Two-electron density-matrix bounds for triplet p-benzyne (C₆H₄) with C2–H1 at 1.3 Å, (8e, 8o)

The model geometry, chosen for the triplet, is planar D2h, with these bond lengths in Å: C1–C2, C1–C6, C3–C4, C4–C5 1.38; C2–C3, C5–C6 1.41; C2–H1, C3–H2, C5–H3, C6–H4 1.09. Angles: C6–C1–C2 127°, H1–C2–C1 122°. From there C2–H1 is set to 1.3 Å, the pieces moving rigidly. H is the Coulomb Hamiltonian of 8 electrons in the 8 natural orbitals of a ³A′ CASSCF/6-31G solution, with 16 inner orbitals (14 a′, 2 a″) kept full. This finite model is defined by its integrals in double precision, and its lower bounds say nothing about the continuum.

Orbitals (Cs labels; main atomic weights):
1 (a′): σ(C1–C2); C1 2p 32%, C2 2p 32%, C1 2s 17%
2 (a′): σ(C2–H1); H1 1s 44%, C2 2p 43%
3 (a″): π(C1–C2); C2 2p 45%, C1 2p 40%
4 (a′): on C1; C1 2p 70%, C1 2s 13%
5 (a′): on C4; C4 2p 67%, C4 2s 14%
6 (a″): π*(C1–C2); C2 2p 44%, C1 2p 39%
7 (a′): σ*(C2–H1); H1 1s 51%, C2 2p 26%
8 (a′): σ*(C1–C2); C2 2p 34%, C1 2p 27%, C1 2s 21%

The determinant Φ with occupations |22211000⟩ and unpaired spins up lies at −229.2898 hartree. E is H's lowest triplet eigenvalue, in millihartree (mEh) from there, and −E will be called the correlation energy. How closely does each positivity condition bound E, and what does it forbid?

Energy bounds are rounded outwards (lower ones down, upper ones up). The gaps and percentages that follow come from the printed numbers, and are rounded down where marked ≥.

⟨H⟩ is linear in the one- and two-electron density matrices (the moments), so its minimum under conditions that every state obeys is a lower bound, here certified in interval arithmetic. The minimizing moments are called the optimum. With annihilators a, occupations n = a†a and their total N, ⟨B†B⟩ ≥ 0 for any linear combination B of monomials aa (D), a†a† (Q) or a†a (G). For aaa (T1) or a†aa (T2), the three-electron terms cancel in ⟨B†B + BB†⟩ ≥ 0. With S_z = S = 1, the sum rules are ⟨X(N↑ − 5)⟩ = ⟨X(N↓ − 3)⟩ = ⟨XS₊⟩ = 0 for X = 1 or a†a. They fix 10 ↑↑, 15 ↑↓ and 3 ↓↓ electron pairs, and 3, 15 and 10 hole pairs. The 1,596 distinct moments fill blocks of these sizes.
operators | A′ | A″
D, Q, ΔS_z = 0 | 40 | 24
D, Q, ΔS_z = ±1 | 16 | 12
G, ΔS_z = 0 | 80 | 48
G, ΔS_z = ±1 | 40 | 24
T1, ΔS_z = ±1/2 | 120 | 104
T1, ΔS_z = ±3/2 | 26 | 30
T2, ΔS_z = ±1/2 | 408 | 328
T2, ΔS_z = ±3/2 | 120 | 104

H couples Φ by V = 113 mEh to a function with occupations |22011200⟩ that lies Δ = 774 above it, so those two alone reach about Δ/2 − √(V² + Δ²/4) = −16. Full CI (1,176 ³A′ functions) gives a state Ψ with the leading weights |22211000⟩ 0.945, |22011200⟩ 0.015, |20211020⟩ 0.014, |12111101⟩ 0.0067, |22111100⟩ 0.0040, |02211002⟩ 0.0028 and occupations 1.981, 1.962, 1.952, 1.001, 1.000, 0.048, 0.038, 0.019. Ψ proves E ≤ −74.841 and is numerically exact, so a lower bound's gap to that is its own slack. Among cheaper upper bounds, CISD (180 functions) gives −71.8, CISDT (588 functions) gives −72.3 and CISDTQ (1,000 functions) gives −74.804, with excitations counted by orbital occupations.

In the ladder, Pauli caps each spin orbital at one electron. An eigenvalue is the least value of a condition's mean square over B with coefficients of norm 1, and the last column has those below −10⁻⁵ of the next two conditions, at each optimum.
conditions | E ≥ | gap | gap over −E | seconds | eigenvalues
D | −3385 | 3310.159 | 4423% | 1.2 | Q −3.0, G −12
D+Pauli | −2299 | 2224.159 | 2972% | 1.1 | Q −1.0, G −4.8
DQ | −484 | 409.159 | 547% | 1.0 | G −1.3, T1 −0.36
DG | −84.29 | 9.449 | 13% | 1.6 | Q −0.024, T1 −0.024
DQG | −81.57 | 6.729 | 9.0% | 1.7 | T1 −0.0057, T2 −0.0080
DQG+T1 | −76.547 | 1.706 | 2.3% | 3.1 | T2 −0.0012
DQG+T2 | −75.060 | 0.219 | 0.29% | 22 | –
DQG+T1+T2 | −75.060 | 0.219 | 0.29% | 26 | –

D alone lets orbital 2 [σ(C2–H1)] hold 3.78 electrons, and Pauli closes 33% of the D gap.

The D+Pauli optimum violates Q, for example on orbital 1 [σ(C1–C2)]. For B = a†₁↑a†₁↓, B†B = (1−n₁↑)(1−n₁↓) = 1 − n₁↑ − n₁↓ + n₁↑n₁↓ has the mean 0.004 in Ψ, but −0.949 in that optimum. In all, Q closes 82% of the D+Pauli gap. Imposing this inequality alone gives E ≥ −2140, or 8.8% of the gain from Q.

The DQ optimum violates G, for example on orbitals 3 [π(C1–C2)], 4 [on C1] and 6 [π*(C1–C2)]. Take B₁ = a†₆↑a₄↓ and B₂ = a†₃↑a₄↓.
rounded mean of | Ψ | DQ
B₁†B₁ = n₄↓(1−n₆↑) = n₄↓ − n₄↓n₆↑ | 0.001 | 0.144
B₂†B₂ = (1−n₃↑)n₄↓ = n₄↓ − n₃↑n₄↓ | 0.001 | 0.059
B₁†B₂ = −n₄↓a†₃↑a₆↑ | 0.000 | −0.231
In the last column the cross term's size exceeds the Cauchy–Schwarz limit √(0.144×0.059) = 0.092. For B = B₁ + B₂, ⟨B†B⟩ = 0.144 + 0.059 − 2×0.231 = −0.259, against 0.002 in Ψ. In all, G closes 98% of the DQ gap. Imposing this 2×2 block alone gives E ≥ −482, or 0.5% of the gain from G. All of G on these 3 orbitals gives E ≥ −430, or 13% of that gain.

The DG optimum violates Q, for example on orbitals 2 [σ(C2–H1)], 3 [π(C1–C2)] and 6 [π*(C1–C2)]. Take B₁ = a†₆↑a†₆↓, B₂ = a†₂↑a†₂↓ and B₃ = a†₃↑a†₃↓.
rounded mean of | Ψ | DG
B₁†B₁ = (1−n₆↑)(1−n₆↓) = 1 − n₆↑ − n₆↓ + n₆↑n₆↓ | 0.967 | 0.963
B₂†B₂ = (1−n₂↑)(1−n₂↓) = 1 − n₂↑ − n₂↓ + n₂↑n₂↓ | 0.016 | 0.018
B₃†B₃ = (1−n₃↑)(1−n₃↓) = 1 − n₃↑ − n₃↓ + n₃↑n₃↓ | 0.015 | 0.016
B₁†B₂ = a₆↓a₆↑a†₂↑a†₂↓ = a†₂↑a†₂↓a₆↓a₆↑ | −0.009 | −0.045
B₁†B₃ = a₆↓a₆↑a†₃↑a†₃↓ = a†₃↑a†₃↓a₆↓a₆↑ | −0.121 | −0.131
B₂†B₃ = a₂↓a₂↑a†₃↑a†₃↓ = a†₃↑a†₃↓a₂↓a₂↑ | 0.002 | −0.006
For B = B₁ + 2B₂ + 5B₃, the last column gives ⟨B†B⟩ = 0.963 + 4×0.018 + 25×0.016 − 4×0.045 − 10×0.131 − 20×0.006 = −0.175, against 0.200 in Ψ. In all, Q closes 29% of the DG gap. Imposing this 3×3 block alone gives E ≥ −84.11, or 6.6% of the gain from Q. All of Q on these 3 orbitals gives E ≥ −84.11, or 6.6% of that gain.

The DQG optimum violates T1, for example on orbitals 1 [σ(C1–C2)], 2 [σ(C2–H1)], 7 [σ*(C2–H1)] and 8 [σ*(C1–C2)]. Take B₁ = a₈↓a₇↑a₁↓ and B₂ = a₈↓a₇↑a₂↓ (braces are anticommutators).
rounded mean of | Ψ | DQG
{B₁†, B₁} = n₁↓n₇↑n₈↓ + (1−n₁↓)(1−n₇↑)(1−n₈↓) = 1 − n₁↓ − n₇↑ − n₈↓ + n₁↓n₇↑ + n₁↓n₈↓ + n₇↑n₈↓ | 0.0026 | 0.0011
{B₂†, B₂} = n₂↓n₇↑n₈↓ + (1−n₂↓)(1−n₇↑)(1−n₈↓) | 0.0020 | 0.0005
{B₁†, B₂} = [n₇↑n₈↓ − (1−n₇↑)(1−n₈↓)]a†₁↓a₂↓ = −(1 − n₇↑ − n₈↓)a†₁↓a₂↓ | −0.0011 | −0.0022
In the last column the cross term's size exceeds the Cauchy–Schwarz limit √(0.0011×0.0005) = 0.0007. For B = B₁ + B₂, ⟨B†B + BB†⟩ = 0.0011 + 0.0005 − 2×0.0022 = −0.0028, against 0.0024 in Ψ. In all, T1 closes 75% of the DQG gap. Imposing this 2×2 block alone gives E ≥ −81.54, or 0.6% of the gain from T1. All of T1 on these 4 orbitals gives E ≥ −80.82, or 15% of that gain.

The DQG optimum violates T2, for example on orbitals 2 [σ(C2–H1)], 3 [π(C1–C2)], 6 [π*(C1–C2)] and 7 [σ*(C2–H1)]. Take B₁ = a†₆↑a₇↓a₇↑ and B₂ = a†₃↓a₇↓a₂↓.
rounded mean of | Ψ | DQG
{B₁†, B₁} = (1−n₆↑)n₇↑n₇↓ + n₆↑(1−n₇↑)(1−n₇↓) = n₆↑ − n₆↑n₇↑ − n₆↑n₇↓ + n₇↑n₇↓ | 0.0391 | 0.0399
{B₂†, B₂} = n₂↓(1−n₃↓)n₇↓ + (1−n₂↓)n₃↓(1−n₇↓) | 0.0031 | 0.0001
{B₁†, B₂} = [n₇↓ + (1−n₇↓)]a†₃↓a†₇↑a₆↑a₂↓ = a†₃↓a†₇↑a₆↑a₂↓ | −0.0060 | −0.0093
In the last column the cross term's size exceeds the Cauchy–Schwarz limit √(0.0399×0.0001) = 0.0020. For B = B₁ + 3B₂, ⟨B†B + BB†⟩ = 0.0399 + 9×0.0001 − 6×0.0093 = −0.0150, against 0.0310 in Ψ. In all, T2 closes 97% of the DQG gap. Imposing this 2×2 block alone gives E ≥ −81.52, or 0.8% of the gain from T2. All of T2 on these 4 orbitals gives E ≥ −80.96, or 9.4% of that gain.

T2 closes 87% of the DQG+T1 gap. Its eigenvalue −0.0012 at that optimum belongs to B = 0.38 a†₇↑a₇↓a₃↑ + 0.34 n₃↑a₃↓ + 0.32 a†₈↑a₈↓a₃↑ − 0.31 a†₇↑a₄↓a₃↑ + 0.26 a†₁↑a₃↑a₁↓ + …

The optima's moments, here and above, are uncertified. In this selection, n with no arrow counts both spins, and S is an orbital's spin.
rounded mean of | Ψ | DQG+T1+T2 | DQG+T1 | DQG | DQ
n₁ | 1.981 | 1.980 | 1.980 | 1.978 | 1.680
n₂ | 1.962 | 1.962 | 1.961 | 1.959 | 1.473
n₃ | 1.952 | 1.951 | 1.949 | 1.942 | 1.550
n₄ | 1.001 | 1.001 | 1.002 | 1.002 | 1.030
n₅ | 1.000 | 1.000 | 1.000 | 1.000 | 0.992
n₆ | 0.048 | 0.049 | 0.051 | 0.058 | 0.450
n₇ | 0.038 | 0.038 | 0.039 | 0.041 | 0.509
n₈ | 0.019 | 0.019 | 0.020 | 0.021 | 0.316
a†₆↑a†₆↓a₃↓a₃↑ | −0.121 | −0.121 | −0.122 | −0.125 | −0.387
a†₇↑a†₇↓a₂↓a₂↑ | −0.120 | −0.120 | −0.121 | −0.126 | −0.112
a†₈↑a†₈↓a₁↓a₁↑ | −0.054 | −0.054 | −0.056 | −0.060 | −0.136
S₄·S₅ | 0.247 | 0.247 | 0.246 | 0.245 | 0.058
S₃·S₆ | −0.005 | −0.005 | −0.005 | −0.004 | 0.025

So −75.060 ≤ E ≤ −74.841. CISD provably holds at least 71.8/81.57 ≥ 88.0% of the correlation energy by DQG, and 71.8/75.060 ≥ 95.6% by DQG+T1+T2.